Local-energy lower bounds in the M = 0⁻ sector of charges −2, −1, +5 with masses 1, 4, 12 in a plane

Particles 1, 2 and 3 have charges −2, −1, +5 and masses 1, 4, 12, and move in a continuous plane, with 1/r potentials. With ħ = 1,
H = p₁²/2 + p₂²/8 + p₃²/24 − 10/r₁ − 5/r₂ + 2/r₁₂,
where r₁ and r₂ are measured from particle 3 and p₃ = −p₁ − p₂.
The M = 0⁻ sector has angular momentum 0 and odd parity under reflection. It has no s orbitals, so its continuum starts at E∞ = −20.51282051…, the 2p energy of the pair (1, 3), whose reduced mass is about 0.9231. Bound the bottom E₁ of its spectrum from below without knowing any higher level, with gaps relative to the binding energy B = E∞ − E₁.

Bounds and the final range are rounded outwards (lower ends down, upper ends up). Gaps come from the printed numbers.

Barta's inequality. Every function of the sector is A times a function of r₁, r₂, r₁₂, with A = x₁y₂ − y₁x₂. Take φ = N exp(−S) with N = A, which needn't be normalizable. Writing ψ = φf gives ⟨H⟩ = ∫ |φ|² Σᵢ|∇ᵢf|²/(2mᵢ) + ⟨Hφ/φ⟩, so E₁ is at least the infimum of the local energy Hφ/φ = V + Σᵢ(ΔᵢS − |∇ᵢS|² + 2∇ᵢS·∇ᵢN/N)/(2mᵢ), as the kinetic energy annihilates N. The poles of the potential V cancel if S's slope in each distance is exactly that pair's reduced mass times its attraction, divided by ½ (in a plane) plus the order of N's zero where that pair meets, here (12/13) × 10/1.5, 3 × 5/1.5 and −0.8 × 2/1.5. That gives S₀ = (80/13)r₁ + 10r₂ − (16/15)r₁₂ and, with θᵢ the angle at particle i,
Hφ/φ = −22166/585 + (256/39) cos θ₁ + (8/3) cos θ₂ − (200/39) cos θ₃.
This is least on a straight line, since a stationary triangle would need all three cosines' coefficients to share a strict sign. With particle 1, 2 or 3 in the middle it is −27446/585, −22886/585 or −13766/585, so E₁ ≥ −27446/585. Dropping the repulsion and p₃² gives −400/9, which is better. From above, 140 Hylleraas terms give E₁ ≤ −31.1174, which sets the scale B ≈ 10.60.

Cubic corrections. Take S = S₀ + P/(ℓ² + r₁² + r₂²) with ℓ = 0.6, where the cubic P leaves those slopes unchanged wherever two particles meet. Hφ/φ is concave in P, so the best P solves a convex problem. Its terms were dropped one at a time, always the one least missed on a sample of triangles. The table admits them in the reverse order, and gives the best bound so far:
term added | E₁ ≥ | gap/B
r₂(r₁² − r₁₂²) | −27446/585 | 1.5
r₁₂² | −42.5 | 1.1
r₁³ | −39.22 | 0.76
r₂³ | −38.27 | 0.67
r₁₂³ | −37.14 | 0.57
r₁(r₂² − r₁₂²) | −36.34 | 0.49
[r₁r₂(r₁ + r₂ − r₁₂) + r₁₂(r₁² + r₂²)/2] | −35.22 | 0.39
r₂² | −34.93 | 0.36
r₁² | −34.75 | 0.34
r₁₂(r₁² − r₂²) | −34.54 | 0.32
With all the terms, ℓ = 0.1 gives −35.78, ℓ = 0.3 gives −34.9 and ℓ = 2 gives −36.15.

Certificates. Clearing denominators turns Hφ/φ − E into a polynomial of degree 11, and its Bernstein coefficients are checked to be nonnegative on boxes of size and shape that cover all triangles, however large. With P's coefficients rounded, which can cost a little,
P = 0.32r₁₂² − 1.1r₂(r₁² − r₁₂²) proves E₁ ≥ −42.7;
P = 0.89r₁₂² − 1.3r₁³ − 1.9r₂³ − 0.33r₁₂³ − 0.89r₂(r₁² − r₁₂²) proves E₁ ≥ −37.24;
P = 0.334r₁² + 0.935r₂² + 0.771r₁₂² − 2.14r₁³ − 3.73r₂³ − 1.07r₁₂³ − 1.42r₁(r₂² − r₁₂²) − 1.54r₂(r₁² − r₁₂²) + 1.22[r₁r₂(r₁ + r₂ − r₁₂) + r₁₂(r₁² + r₂²)/2] proves E₁ ≥ −34.79. On a few triangles, the local energy of S₀ compares as follows with that for the last P, whose three parts use the unrounded slopes:
r₁, r₂, r₁₂ | Hφ/φ for S₀ | S's three slopes | V | terms linear in S | quadratic term | Hφ/φ
0.2, 0.4, 0.4 | −35.2 | 5.88, 8.41, 0.447 | −57.5 | 58.4 | −33.2 | −32.3
0.2, 0.4, 0.6 | −23.5 | 6.08, 8.59, 0.494 | −59.2 | 59.2 | −32.2 | −32.2
0.2, 1, 1.2 | −23.5 | 6.56, 6.20, 0.359 | −53.3 | 56.9 | −29.3 | −25.7
0.4, 0.2, 0.2 | −39.1 | 4.95, 9.78, −0.0760 | −40.0 | 43.2 | −33.0 | −29.8
0.4, 0.6, 0.8 | −29.8 | 5.53, 7.39, 0.741 | −30.8 | 27.3 | −29.2 | −32.7
0.4, 2, 2 | −35.1 | 6.65, 5.88, 0.349 | −26.5 | 28.7 | −30.9 | −28.7
1, 0.4, 0.8 | −36.0 | 3.71, 9.48, 0.681 | −20.0 | 18.6 | −26.5 | −27.9
1.2, 1.6, 2 | −31.8 | 5.66, 6.49, 0.542 | −10.5 | 8.8 | −27.1 | −28.8

What holds the cubic bound down at ℓ = 0.6. The dual optimum (uncertified) is a distribution over the triangles where Hφ/φ is least. Each row merges nearby triangles and shows the heaviest:
weight | r₁, r₂, r₁₂
56% | 0.350, 0.304, 0.534
18% | 0.318, 0.030, 0.288 (flat)
12% | 0.137, 0.137, ≈ 0 (flat)
7% | infinitely large, as 1.00 : 1.00 : ≈ 0 (flat)
3% | infinitely large, as ≈ 0 : 1.00 : 1.00 (flat)
3% | ≈ 0, 0.257, 0.257 (flat)
1% | all others

Higher degrees. Take S = S₀ + P/(ℓ² + r₁² + r₂²)ⁿ, with P of degree 2n + 1 and ℓ from a coarse scan:
n | coefficients | ℓ | E₁ ≥ | gap/B | seconds
1 | 10 | 0.6 | −34.54 | 0.32 | 0.9
2 | 40 | 0.4 | −31.591 | 0.045 | 4
3 | 98 | 0.3 | −31.1824 | 0.0061 | 30
So −31.1824 ≤ E₁ ≤ −31.1174. The binding energy lies between 10.6045 and 10.6696.